Classical Heisenberg spins on the honeycomb bilayer, with J₁, J₁′, J₂, J₃ and J₄′

The infinite honeycomb bilayer consists of the integer points (x, y, z) with z = 0 or 1 and x − y not divisible by 3, with metric R² = x² + xy + y² + z². Each site has a classical unit vector S in three dimensions, and H = Σ J Sᵢ·Sⱼ, counting each pair once, with couplings labelled by symmetry class.

class | R² | example | pairs per site
1 | 1 | (1,0,0) to (0,1,0), Δz = 0 | 3/2
1′ | 1 | (1,0,0) to (1,0,1), Δz = ±1 | 1/2
2 | 2 | (0,1,0) to (1,0,1) | 3/2
3 | 3 | (2,0,0) to (0,1,0) | 3
4′ | 4 | (−1,0,0) to (1,0,0), Δz = 0 | 3/2

Bound the ground-state energy per site, E₀, for (J₁, J₁′, J₂, J₃, J₄′) = (4, −3, 3, 2, 1), (−10, 3, 3, 4, 1), (12, 10, 2, 3, 1) and (10, 8, 6, −2, 3).

Decimal bounds are rounded outwards (lower ones down, upper ones up). The field that saturates the spins is rounded up, and gaps come from the printed bounds.

The Luttinger–Tisza method relaxes |S| = 1 on every site to ⟨|S|²⟩ = 1 on average. The energy is then a quadratic form in Fourier modes, so E₀ ≥ min λ(k), where λ is the lowest eigenvalue of Λ = ½ Σ J e^(ik·r), summed over the separations r from one sublattice to another. Here k·r = ux + vy, and the sublattices are those of (0,1,0), (0,1,1), (1,0,0) and (1,0,1). The nonzero upper entries are
Λ₁₁ = Λ₂₂ = Λ₃₃ = Λ₄₄ = J₃(cos(2u−v) + cos(u+v) + cos(u−2v))
Λ₁₂ = Λ₃₄ = (1/2)J₁′
Λ₁₃ = Λ₂₄ = (1/2)J₁(e^(i(u−v)) + e^(iv) + e^(−iu)) + (1/2)J₄′(e^(2iu) + e^(−2iv) + e^(i(−2u+2v)))
Λ₁₄ = Λ₂₃ = (1/2)J₂(e^(i(u−v)) + e^(iv) + e^(−iu))

Symmetric points of the zone, with some exact eigenvalues, are:
k₁ = (0°, 0°): (J₁′ + 6J₃ − 3J₁ − 3J₂ − 3J₄′)/2, (3J₂ + 6J₃ − 3J₁ − J₁′ − 3J₄′)/2, (3J₁ − J₁′ − 3J₂ + 6J₃ + 3J₄′)/2, (3J₁ + J₁′ + 3J₂ + 6J₃ + 3J₄′)/2
k₂ = (120°, 0°): (−J₁′ − 3J₃)/2 (×2), (J₁′ − 3J₃)/2 (×2)
k₃ = (120°, 60°): (J₁ − J₁′ − J₂ − 2J₃ − 3J₄′)/2, (J₁ + J₁′ + J₂ − 2J₃ − 3J₄′)/2, (J₁′ + 3J₄′ − J₁ − J₂ − 2J₃)/2, (J₂ + 3J₄′ − J₁ − J₁′ − 2J₃)/2

For (4, −3, 3, 2, 1), in terms of each class's mean C = ⟨Sᵢ·Sⱼ⟩, the energy per site is E = 6C₁ − (3/2)C₁′ + (9/2)C₂ + 6C₃ + (3/2)C₄′ ≥ −39/2. A squared sum of the spins a, b, c, … of a cluster is never negative, and averaging it over the cluster's symmetry images constrains these means. Brackets give the classes of its pairs. Elaborate squares can do better than simple ones, but are listed only where they match the best bound from λ.
On the rectangle a (0,−1,0), b (−1,0,0), c (1,0,0), d (0,1,0) [ab, cd in class 1; ac, bd in 3; ad, bc in 4′], ⟨|a + b − c − d|²⟩ = 4 + 4C₁ − 4C₃ − 4C₄′, so L₁ = 1 + C₁ − C₃ − C₄′ ≥ 0.
On the square a (1,0,0), b (0,1,0), c (1,0,1), d (0,1,1) [ab, cd in 1; ac, bd in 1′; ad, bc in 2], ⟨|b + c − a − d|²⟩ = 4 − 4C₁ − 4C₁′ + 4C₂, so L₂ = 1 − C₁ − C₁′ + C₂ ≥ 0.
On the tetrahedron a (1,−1,0), b (2,0,0), c (0,1,0), d (1,0,1) [ad, bd, cd in 2; ab, ac, bc in 3], L₃ = ⟨|a + b + c + 2d|²⟩ = 7 + 12C₂ + 6C₃ ≥ 0.
On the regular hexagon a (1,0,0), b (2,0,0), c (0,1,0), d (2,1,0), e (0,2,0), f (1,2,0) [ab, ac, bd, ce, df, ef in 1; ad, ae, bc, bf, cf, de in 3; af, be, cd in 4′], ⟨|a + b + c + d + e + f|²⟩ = 6 + 12C₁ + 12C₃ + 6C₄′, so L₄ = 1 + 2C₁ + 2C₃ + C₄′ ≥ 0. So E + 31/4 = (3/2)L₁ + (3/2)L₂ + (1/4)L₃ + 3L₄ ≥ 0.
In floating point, λ = −15/2, −9/2, −11/2 at the symmetric points. The least found is −61/8, at k = (41.4°, 0°). A grid of N steps along each reciprocal period misses at most B(2π/N)²/8, where B sums bounds on Λ's second derivatives in those phases. With B = 46/3, the grids N = 8, 64, 8192 (refined only where needed, in interval arithmetic) have the least λ = −7.6213, −7.6247, −61/8, and so prove E₀ ≥ −8.9, −7.644, −7.6251, in 0.6 s.
Coplanar spins at azimuth k·r + φ on the site at r (one φ for each sublattice), with k = (41.4°, 0°), φ = (0°, 0°, 180°, 180°), all at polar angle 90° (as whenever none is given), have C = (−0.833407, 1, −0.833407, 0.541852, −0.416889) and E ≤ −7.6249. So −7.6251 ≤ E₀ ≤ −7.6249. Relative to the size of the upper bound, the gaps were 156% (bonds), 1.6% (squares) and 0.0026% (Luttinger–Tisza, all from the grid and rounding). The lower bound used only ⟨|S|²⟩ = 1, so it holds for every mode. The uniform mode has eigenvalue 33/2, so at magnetization M, E ≥ −7.6251 + 24.1251M², and a field h ≥ 48.26, which adds −hM, saturates the spins.

For (−10, 3, 3, 4, 1), E = −15C₁ + (3/2)C₁′ + (9/2)C₂ + 12C₃ + (3/2)C₄′ ≥ −69/2.
On the centred triangle a (1,−1,0), b (1,0,0), c (2,0,0), d (0,1,0) [ab, bc, bd in 1; ac, ad, cd in 3], L₅ = ⟨|a − 2b + c + d|²⟩ = 7 − 12C₁ + 6C₃ ≥ 0.
On the sites of L₅, ⟨|a − b + c + d|²⟩ = 4 − 6C₁ + 6C₃, so L₆ = 2 − 3C₁ + 3C₃ ≥ 0.
On the sites of L₁, ⟨|b + c − a − d|²⟩ = 4 − 4C₁ − 4C₃ + 4C₄′, so L₇ = 1 − C₁ − C₃ + C₄′ ≥ 0. So E + 57/4 = (3/8)L₃ + (3/8)L₅ + 3L₆ + (3/2)L₇ + (3/2)(1 + C₁′) ≥ 0.
Here λ = −15/2, −15/2, −27/2 at the symmetric points. The least found is −13.6034, at k = (49.4°, −49.4°). With B = 82/3, the grids N = 8, 64, 8192 have the least λ = −13.5287, −13.6018, −13.60336, and so prove E₀ ≥ −15.7, −13.635, −13.6034, in 0.1 s.
Coplanar spins with k = (49.4°, −49.4°), φ = (0°, 180°, 29.6°, −150.4°) have C = (0.420205, −1, −0.420205, −0.233262, −0.740148) and E ≤ −13.6033. So −13.6034 ≤ E₀ ≤ −13.6033. The gaps were 154% (bonds), 4.8% (squares) and 0.00074% (Luttinger–Tisza, all from the grid and rounding).

For (12, 10, 2, 3, 1), E = 18C₁ + 5C₁′ + 3C₂ + 9C₃ + (3/2)C₄′ ≥ −73/2.
On the sites of L₂, ⟨|a + b + c + d|²⟩ = 4 + 4C₁ + 4C₁′ + 4C₂, so L₈ = 1 + C₁ + C₁′ + C₂ ≥ 0.
On the sites of L₅, L₉ = ⟨|a + 2b + c + d|²⟩ = 7 + 12C₁ + 6C₃ ≥ 0. So E + 27/2 = (3/2)L₄ + 3L₈ + L₉ + 2(1 + C₁′) ≥ 0.
Here λ = −25/2, −19/2, −23/2 at the symmetric points. The least found is −27/2, at k = (60°, 0°).
Coplanar spins with k = (60°, 0°), φ = (0°, 180°, 180°, 0°) have C = (−2/3, −1, 2/3, 1/6, 0) and E = −27/2. So E₀ = −27/2. The gaps were 170% (bonds) and 0 (squares).

For (10, 8, 6, −2, 3), E = 15C₁ + 4C₁′ + 9C₂ − 6C₃ + (9/2)C₄′ ≥ −77/2. Better, E + 61/2 = 4L₈ + 11(1 + C₁) + 5(1 + C₂) + 6(1 − C₃) + (9/2)(1 + C₄′) ≥ 0.
Here λ = −61/2, −1, −9/2 at the symmetric points. The least found is −61/2, at k₁.
Collinear spins with k = (0°, 0°), φ = (0°, 0°, 180°, 180°) have C = (−1, 1, −1, 1, −1) and E = −61/2. So E₀ = −61/2. The gaps were 26% (bonds) and 0 (squares).